Certified correlations of the spin-(½, 3/2, 3/2, ½) Heisenberg orthogonal-dimer chain

Each cell n ∈ ℤ has spins aₙ, bₙ, cₙ and dₙ of lengths ½, 3/2, 3/2 and ½ (ħ = 1), and

H = Σₙ [aₙ·bₙ + aₙ·cₙ + bₙ·dₙ + cₙ·dₙ − bₙ·cₙ − dₙ·aₙ₊₁].

Bound the mean of O = (bₙ·cₙ)², averaged over n, in every ground state, and then other correlations.

Bounds are rounded outwards (lower ones down, upper ones up). Widths come from the printed bounds.

The spectrum of O runs from 0.5625 to 14.0625. A matrix-product state of bond dimension χ = 32 has energy at most U = −6.3875 per cell. A ground state of H is a trial state for H + tΣₙO, so if that operator's energy is at least L(t), then t⟨O⟩ ≥ L(t) − U.

For t = 0.5, that operator is the sum of the translates of

K = a₁·b₁ + a₁·c₁ + b₁·d₁ + c₁·d₁ − b₁·c₁ − d₁·a₂ + 0.5 (b₁·c₁)².

The lowest sectors of K begin at −2.21875 for total spin ½, −3.96875 for 3/2 and −3.620 for 5/2. So ⟨O⟩ ≥ (−3.96875 + 6.3875)/0.5 ≥ 4.837.

For t = −1, take

K = a₁·b₁ + a₁·c₁ + b₁·d₁ + c₁·d₁ − b₁·c₁ − d₁·a₂ − (b₁·c₁)².

The lowest sectors of K begin at −10.5625 for total spin ½, −11.5625 for 3/2 and −11.214 for 5/2. So ⟨O⟩ ≤ (−11.5625 + 6.3875)/(−1) ≤ 5.175.

Averaged over translations, any state's density matrix on the consecutive sites a₁, b₁, c₁, d₁, a₂, b₂, c₂, d₂ (written a₁…d₂) has equal marginals on its first and last four spins. Minimizing the energy over all such matrices, at round values of t picked with hindsight from the optimization below, gives:

t | L(t) | ⟨O⟩
−2 | −24.6251 | ≤ 9.1188
−1 | −11.4531 | ≤ 5.0656
−0.5 | −8.9218 | ≤ 5.0686
0.5 | −3.8593 | ≥ 5.0564
1 | −1.7990 | ≥ 4.5885
2 | −1.2365 | ≥ 2.5755

With t optimized for each side, and shown rounded, the interval closes as follows. Each row rests on separate certificates, which are not printed. Widths are fractions of the operator's spectral range.

best cluster tried of each length, by L(0) | L(0) | best t (lower, upper) | ⟨O⟩ | width | time
a₁…a₂ | −6.50001 | 0.889, −1.11 | 4.935 to 5.164 | 1.7% | 0.09 s
b₁…c₂ | −6.400 | 0.89, −1.08 | 5.049 to 5.074 | 0.19% | 0.5 s
a₁…c₂ | −6.3948 | 0.89, −1.0 | 5.054 to 5.070 | 0.12% | 0.5 s
a₁…d₂ | −6.3906 | 0.895, −1.086 | 5.0591 to 5.0653 | 0.046% | 2 s

Without any U, a₁…d₂ allows 0.5625 to 14.0625; with U = −5.49999 (χ = 1), 4.067 to 5.882; with U = −6.107 (χ = 2), 4.745 to 5.324.

The same method bounds other means. The last two columns, from the density matrix that gives L(0) and from the trial state, are uncertified.

operator | spectral range | proved on a₁…d₂ | width | at L(0) | trial state
aₙ·bₙ | 2 | −1.023 to −0.965 | 2.9% | −0.994 | −0.995
bₙ·cₙ | 6 | 2.2477 to 2.25 | 0.038% | 2.2500 | 2.2500
dₙ·aₙ₊₁ | 1 | 0.148 to 0.179 | 3.1% | 0.164 | 0.159
(bₙ·cₙ)² | 13.5 | 5.0591 to 5.0653 | 0.046% | 5.0625 | 5.0625
cₙ·aₙ₊₁ | 2 | −0.620 to −0.510 | 5.5% | −0.565 | −0.549
aₙ·dₙ | 1 | 0.2477 to 0.25 | 0.23% | 0.2498 | 0.2487
cₙ·bₙ₊₁ | 6 | 1.886 to 2.017 | 2.2% | 1.960 | 1.906
aₙ·aₙ₊₁ | 1 | 0.136 to 0.181 | 4.5% | 0.161 | 0.146
aₙ·bₙ₊₁ | 2 | −0.623 to −0.484 | 7.0% | −0.568 | −0.509

These averages over n have consequences. The spins aₙ and bₙ are entangled for at least some n, as −0.965 < −0.75, the limit for separable states.